Weighted Anderson clusters for the spin-(½, ½, 2, ½, ½) Heisenberg kagome strip

Each cell n ∈ ℤ has spins aₙ, bₙ, cₙ, dₙ and fₙ of lengths ½, ½, 2, ½ and ½ (ħ = 1), and

H = Σₙ [aₙ·cₙ + bₙ·cₙ + cₙ·dₙ + cₙ·fₙ + 1.5 (aₙ·dₙ + bₙ·fₙ) + dₙ·aₙ₊₁ + fₙ·bₙ₊₁].

Bound the ground-state energy per cell, e, by sharing each coupling among its copies in a finite cluster, equally and then optimally.

Gaps come from the printed, rounded bounds.

If the translates of K add up to H, then e is at least K's lowest level. All bounds are verified and rounded outwards. On the consecutive sites a₁, b₁, c₁, d₁, f₁, a₂, b₂ (written a₁…b₂), equal shares give

K = a₁·c₁ + b₁·c₁ + c₁·d₁ + c₁·f₁ + (3/2) (a₁·d₁ + b₁·f₁) + d₁·a₂ + f₁·b₂.

The lowest sectors of K begin at −5.365 for total spin 0 (5 multiplets), −5.671 for 1 (15), −4.469 for 2 (20) and −2.526 for 3 (15). So e ≥ −5.671.

On a₁…c₂, equal shares give

K = (1/2) (a₁·c₁ + a₂·c₂ + b₁·c₁ + b₂·c₂) + c₁·d₁ + c₁·f₁ + (3/2) (a₁·d₁ + b₁·f₁) + d₁·a₂ + f₁·b₂.

The lowest sectors of K begin at −5.320 for total spin 0 (20 multiplets), −5.511 for 1 (50), −5.085 for 2 (61) and −4.487 for 3 (57). So e ≥ −5.511.

The lowest multiplet has ⟨a₁·c₁⟩ = −1.48 and ⟨a₂·c₂⟩ = −1.41; ⟨b₁·c₁⟩ = −1.48 and ⟨b₂·c₂⟩ = −1.41. To first order, moving part of a positive coupling to a copy with a higher mean raises the level. Optimizing and rounding gives

K = 0.44 a₁·c₁ + 0.56 a₂·c₂ + 0.44 b₁·c₁ + 0.56 b₂·c₂ + c₁·d₁ + c₁·f₁ + 1.5 a₁·d₁ + 1.5 b₁·f₁ + d₁·a₂ + f₁·b₂.

The lowest sectors of K begin at −5.431 for total spin 0, −5.5051 for 1, −5.168 for 2 and −4.759 for 3. So e ≥ −5.506. This cluster's −5.505 in the table below uses the shares before rounding.

Matrix-product states of bond dimension χ give e ≤ −4.902 (χ = 2), −5.362 (χ = 4), −5.442 (χ = 8), −5.448 (χ = 16) and −5.450 (χ = 32 to 48). For 9 of the 20 clusters tried, picked by their results, the table has the lower bound with equal shares, that level's total spin, and the bound with optimized shares. A gap is the distance to −5.450 as a fraction of |e| ≈ 5.450.

cluster | spins | states | equal shares | total spin | gap | optimized | gap | time
a₁…b₂ | 7 | 320 | −5.671 | 1 | 4.1% | −5.671 | 4.1% | 0.02 s
d₁…a₃ | 8 | 640 | −5.587 | 3/2 | 2.5% | −5.587 | 2.5% | 0.02 s
f₁…b₃ | 8 | 640 | −5.587 | 3/2 | 2.5% | −5.587 | 2.5% | 0.02 s
a₁…c₂ | 8 | 1600 | −5.511 | 1 | 1.1% | −5.505 | 1.0% | 0.03 s
b₁…d₂ | 8 | 1600 | −5.620 | 0 | 3.1% | −5.601 | 2.8% | 0.05 s
c₁…f₂ | 8 | 1600 | −5.511 | 1 | 1.1% | −5.505 | 1.0% | 0.04 s
d₁…b₃ | 9 | 1280 | −5.503 | 2 | 0.97% | −5.503 | 0.97% | 0.02 s
c₁…b₃ | 10 | 6400 | −5.721 | 0 | 5.0% | −5.503 | 0.97% | 0.2 s
a₁…a₃ | 11 | 12800 | −5.600 | ½ | 2.8% | −5.488 | 0.70% | 0.5 s

So −5.488 ≤ e ≤ −5.450. The lower bound comes from the row a₁…a₃, whose shares are listed below. The cluster b₁…d₂, which cuts a₁·c₁, a₁·d₁, f₀·b₁ on the left and c₂·f₂, b₂·f₂, d₂·a₃ on the right, leaves an optimized gap of 0.151, which is 2.7 times the 0.055 of a₁…c₂, which cuts d₀·a₁, f₀·b₁ on the left and c₂·d₂, c₂·f₂, a₂·d₂, b₂·f₂ on the right.

On a₁…a₃, the rounded shares below, listed from left to right, prove e ≥ −5.488. At the optimum, some state of the lowest level gives all copies of a term one mean. The means are uncertified.

term | copies' means at equal shares | new shares | common mean at the optimum | trial state
aₙ·cₙ | −1.50, −1.43 | 0.17, 0.83 | −1.427 | −1.429
bₙ·cₙ | −1.50, −1.23 | 0.15, 0.85 | −1.416 | −1.429
cₙ·dₙ | −1.42, −1.26 | 0.47, 0.53 | −1.417 | −1.429
cₙ·fₙ | −1.22, −1.49 | 0.7, 0.3 | −1.421 | −1.429
aₙ·dₙ | 0.24, 0.20 | 0.58, 0.92 | 0.229 | 0.228
bₙ·fₙ | 0.20, 0.20 | 0.47, 1.03 | 0.230 | 0.228
dₙ·aₙ₊₁ | −0.24, −0.40 | 0.75, 0.25 | −0.245 | −0.210
fₙ·bₙ₊₁ | −0.40 | 1 | −0.249 | −0.210

With coupling J on aₙ·cₙ, bₙ·cₙ, cₙ·dₙ, cₙ·fₙ, dₙ·aₙ₊₁ and fₙ·bₙ₊₁, the cluster a₁…c₂ has these rounded best shares. The upper bounds use χ ≤ 16.

J | equal-share bound | shares of aₙ·cₙ | bₙ·cₙ | e ≥ | e ≤
0.25 | −2.692 | 0.25, 0 | 0.25, 0 | −2.279 | −2.259
0.5 | −3.276 | 0.5, 0 | 0.5, 0 | −2.704 | −2.446
1.5 | −8.625 | 0.6, 0.9 | 0.6, 0.9 | −8.612 | −8.523
2 | −11.742 | 0.75, 1.25 | 0.75, 1.25 | −11.723 | −11.601